Casimir bounds for Fe₁₀ as a supertetrahedron

All 10 sites are Fe³⁺ (s = 5/2). H = Σ J Sᵢ·Sⱼ over 24 bonds (model values, cm⁻¹):
J = 40 on 1–5, 1–6, 1–7, 2–5, 2–8, 2–9, 3–6, 3–8, 3–10, 4–7, 4–9, 4–10
J = 20 on 5–6, 5–7, 5–8, 5–9, 6–7, 6–8, 6–10, 7–9, 7–10, 8–9, 8–10, 9–10
Bound E₀, the lowest of its 6.0×10⁷ energies, by splitting H into solvable pieces.

Bounds are rounded outwards (lower ones down, upper ones up). Gaps, the slack and its shares come from the printed numbers.

If H is a sum of pieces, E₀ is at least the sum of their lowest eigenvalues. S(A) sums the spins on the sites A, so S(A)² = Σ s(s+1) + 2Σ Sᵢ·Sⱼ. Two such spins of sizes a and b, coupled to c (written a ⊗ b → c), have S(A)·S(B) = [c(c+1) − a(a+1) − b(b+1)]/2. Images are under the 24 symmetries generated by (2 3)(5 6)(9 10), (3 4)(6 7)(8 9) and (1 2)(6 8)(7 9).

Minimizing each bond, E₀ ≥ −12×40×(5/2)×(5/2 + 1) − 12×20×(5/2)×(5/2 + 1) = −6300. That would need S₅·S(1,2,6,7,8,9) = −6×8.75 = −52.5, below its minimum −40.

A star is a site with some of its neighbours. A linear program shares the couplings among stars:
  10 S₅·S(1,2,6,7,8,9) ≥ −10×(5/2)×(15 + 1) = −400 [6 images]
  30 S₁·S(5,6,7) ≥ −30×(5/2)×(15/2 + 1) = −637.5; likewise S₂·S(5,8,9), S₃·S(6,8,10) and S₄·S(7,9,10)
Pairs in several pieces get their full J: 30 + 10 = 40 on 1–5; 2×10 = 20 on 5–6 (and pairs equivalent by symmetry). So E₀ ≥ −6×400 − 4×637.5 = −4950. No weights do better: ⟨Sᵢ·Sⱼ⟩ = −85/12 on 1–5, 1–6, 1–7, 2–5, 2–8, 2–9, 3–6, 3–8, 3–10, 4–7, 4–9, 4–10; −155/24 on 5–6, 5–7, 5–8, 5–9, 6–7, 6–8, 6–10, 7–9, 7–10, 8–9, 8–10, 9–10 obeys all such inequalities at this energy. But it makes S(1,5,6,7)² = 35 + 2×(−3×85/12 − 3×155/24) = −46.25, below its minimum 0.

Adding triangles and tetrahedra:
  10 S(1,5,6)² ≥ 10×(1/2)×(3/2) = 7.5 [12 images]
Pairs in several pieces get their full J: 2×20 = 40 on 1–5 (and pairs equivalent by symmetry). Subtract the squares' s(s+1) terms, 360×8.75 = 3150. So E₀ ≥ 12×7.5 − 3150 = −3060. Bicliques such as S(5,10)·S(6,7,8,9) gain nothing.

S(A)², S(B)² and S(A)·S(B) commute, so mixed pieces are solvable too, bonded or not:
  40 S₁·S(5,6,7) + 10 S(5,6,7)² is least at 5/2 ⊗ 9/2 → 2: 40×(−13.75) + 10×24.75 = −302.5 [4 images]
Subtract the squares' s(s+1) terms, 120×8.75 = 1050. So E₀ ≥ −4×302.5 − 1050 = −2260.

Any state's mean energy bounds E₀ from above. A collinear state with 2…6 down frustrates 1–7, 2–5, 3–6, 5–6, 7–9, 7–10, 8–9, 8–10, 9–10 and gives −9×250 − 6×125 + 6×125 + 3×250 = −1500. In a coupled state Sᵢ acts as gᵢS(A) (projection theorem), with g = 1 at first. Joining A to B adds the energy K times the product S(A)·S(B), where K = Σ J gᵢgⱼ over the bonds between them:
  Align S(1,3) to 5: g = 1/2.
  Align S(2,4) to 5: g = 1/2.
  Align S(5,10) to 5: g = 1/2.
  Align S(7,8) to 5: g = 1/2.
  S(5,10) with S(7,8), 5 ⊗ 5 → 5: product (30 − 30 − 30)/2 = −15, K = 4×20×(1/2)×(1/2) = 20, energy −300; g scales by 1/2 and 1/2.
  S(2,4) with S₉, 5 ⊗ 5/2 → 5/2: product (8.75 − 30 − 8.75)/2 = −15, K = 2×40×(1/2) = 40, energy −600; g scales by (30 − 15)/8.75 = 12/7 and −5/7.
  S(1,3) with S₆, 5 ⊗ 5/2 → 5/2: product (8.75 − 30 − 8.75)/2 = −15, K = 2×40×(1/2) = 40, energy −600; g scales by (30 − 15)/8.75 = 12/7 and −5/7.
  S(1,3,6) with S(2,4,9), 5/2 ⊗ 5/2 → 5: product (30 − 8.75 − 8.75)/2 = 6.25, K = 0, energy 0; g scales by 1/2 and 1/2.
  S(1,2,3,4,6,9) with S(5,7,8,10), 5 ⊗ 5 → 0: product (0 − 30 − 30)/2 = −30, K = 8×40×(1/4)×(3/7) + 8×20×(−5/14)×(1/4) = 20, energy −600.
So E₀ ≤ −300 − 3×600 = −2100, with S = 0.

method | certified E₀ | relative gap to −2202.9
24 bonds | ≥ −6300.0 | 186%
+ 358 stars | ≥ −4950.0 | 125%
+ 24 triangles and tetrahedra | ≥ −3060.0 | 39%
+ 66 bicliques | ≥ −3060.0 | 39%
4 pieces as above | ≥ −2260.0 | 2.6%
SDP, ⟨O†O⟩ ≥ 0 for O linear in the spins (5 moments, <0.1 s) | ≥ −2450.1 | 11%
SDP, O quadratic (69 moments, 0.1 s) | ≥ −2257.9 | 2.5%
collinear | ≤ −1500.0 | 32%
coupled | ≤ −2100.0 | 4.7%
matrix-product state (80 multiplets kept, S = 0, 4 s) | ≤ −2202.9 | 0

Uncertified ⟨Sᵢ·Sⱼ⟩, averaged over images, in the matrix-product state (coupled state in brackets): −4.81 (−4.64) on 1–5, 0.43 (0.54) on 5–6. The last split's slack, −2202.9 + 2260 = 57.1, divides among its pieces by how far their means in that state (from unrounded correlations) exceed their minima:
piece | mean | minimum | share with images
40 S₁·S(5,6,7) + 10 S(5,6,7)² | −288.24 | −302.5 | 100%